The hyperfine ground state of a copper complex with 5 nuclei

A spin 1/2, S₁, has H = Σ A S₁·I (model values, MHz) with 2 × ³¹P (I = 1/2, A = 12), 2 × ³¹P (I = 1/2, A = 10) and 1 × ⁶³Cu (I = 3/2, A = −50). Bound the lowest energy E₀.

Bounds are rounded outwards (lower ones down, upper ones up), term by term in the sums for δ. Errors come from the printed bounds.

E₀ is at least the sum of the minima of H's parts, and for spins a ≤ b a dot product lies between −a(b+1) and ab. Nucleus by nucleus, E₀ ≥ −2×12×(1/2)×(1/2 + 1) − 2×10×(1/2)×(1/2 + 1) − 50×(1/2)×(3/2) = −70.5.

Call the groups' total spins S₂ to S₄. A star of bonds has no sign problem, so by Perron–Frobenius the ground state has each at its largest size, K = 2×1/2 = 1 for S₂, 2×1/2 = 1 for S₃ and 3/2 for S₄. Lieb–Mattis gives its total spin, S = |1 + 1 − 3/2 − 1/2| = 0. The collinear state gives E₀ ≤ −(1/2)×(12×1 + 10×1 + 50×3/2) = −48.5, and group by group E₀ ≥ −12×(1/2)×(1 + 1) − 10×(1/2)×(1 + 1) − 50×(1/2)×(3/2) = −59.5.

Slice the couplings into nested layers, each with one coupling to a sum of spins S(…):
  2 S₁·S₂ ≥ −2×(1/2)×(1 + 1) = −2
  10 S₁·S(2,3) ≥ −10×(1/2)×(2 + 1) = −15
  −50 S₁·S₄ ≥ −50×(1/2)×(3/2) = −37.5
So E₀ ≥ −54.5.

The negative couplings give at least −37.5, and the positive ones can be treated better. For spin 1/2 and A > 0 the ground state has every group up and the central spin down, mixed with single flip-flops. Its energy is −ΣAK/2 − δ, where the secular equation reads δ = Σ A²K/(2ΣAK + 2δ − A). Here 2ΣAK = 44 and A²K = 12²×1 = 144, 10²×1 = 100. The right side falls with δ, so upper and lower bounds alternate, starting from half the largest A:
  δ ≤ 6 gives δ ≥ 144/44 + 100/46 ≥ 3.272 + 2.173 = 5.445
  δ ≥ 5.445 gives δ ≤ 144/42.89 + 100/44.89 ≤ 3.358 + 2.228 = 5.586
  δ ≤ 5.586 gives δ ≥ 144/43.172 + 100/45.172 ≥ 3.3354 + 2.2137 = 5.5491
  δ ≥ 5.5491 gives δ ≤ 144/43.0982 + 100/45.0982 ≤ 3.3413 + 2.2174 = 5.5587
So E₀ ≥ −37.5 − (44/4 + 5.5587) = −54.0587.

From above, couple spins of sizes a and b to c (a ⊗ b → c), step by step. In a coupled state Sᵢ acts as gᵢS(X) (projection theorem), with g = 1 at first. Joining X to Y adds the energy G times the product S(X)·S(Y), where G = Σ A gᵢgⱼ over the bonds between them:
  Align S(1,4) to 2: g = 1/4 for spin 1/2 and 3/4 for spin 3/2, inner bonds −50×0.75 = −37.5.
  Align S(2,3) to 2: g = 1/2.
  S(1,4) with S(2,3), 2 ⊗ 2 → 0: product (0 − 6 − 6)/2 = −6, G = 12×(1/4)×(1/2) + 10×(1/4)×(1/2) = 2.75, energy −16.5.
So E₀ ≤ −37.5 − 16.5 = −54, with S = 0.

Diagonalizing 16 states certifies −54.011 ≤ E₀ ≤ −54.010 MHz. Measured from the upper end, and relative to the 5.51 that it gains below the collinear state, the errors are 299% for nuclei, 99.6% for groups, 8.9% for layers, 0.88% for δ and 0.18% for the coupled state.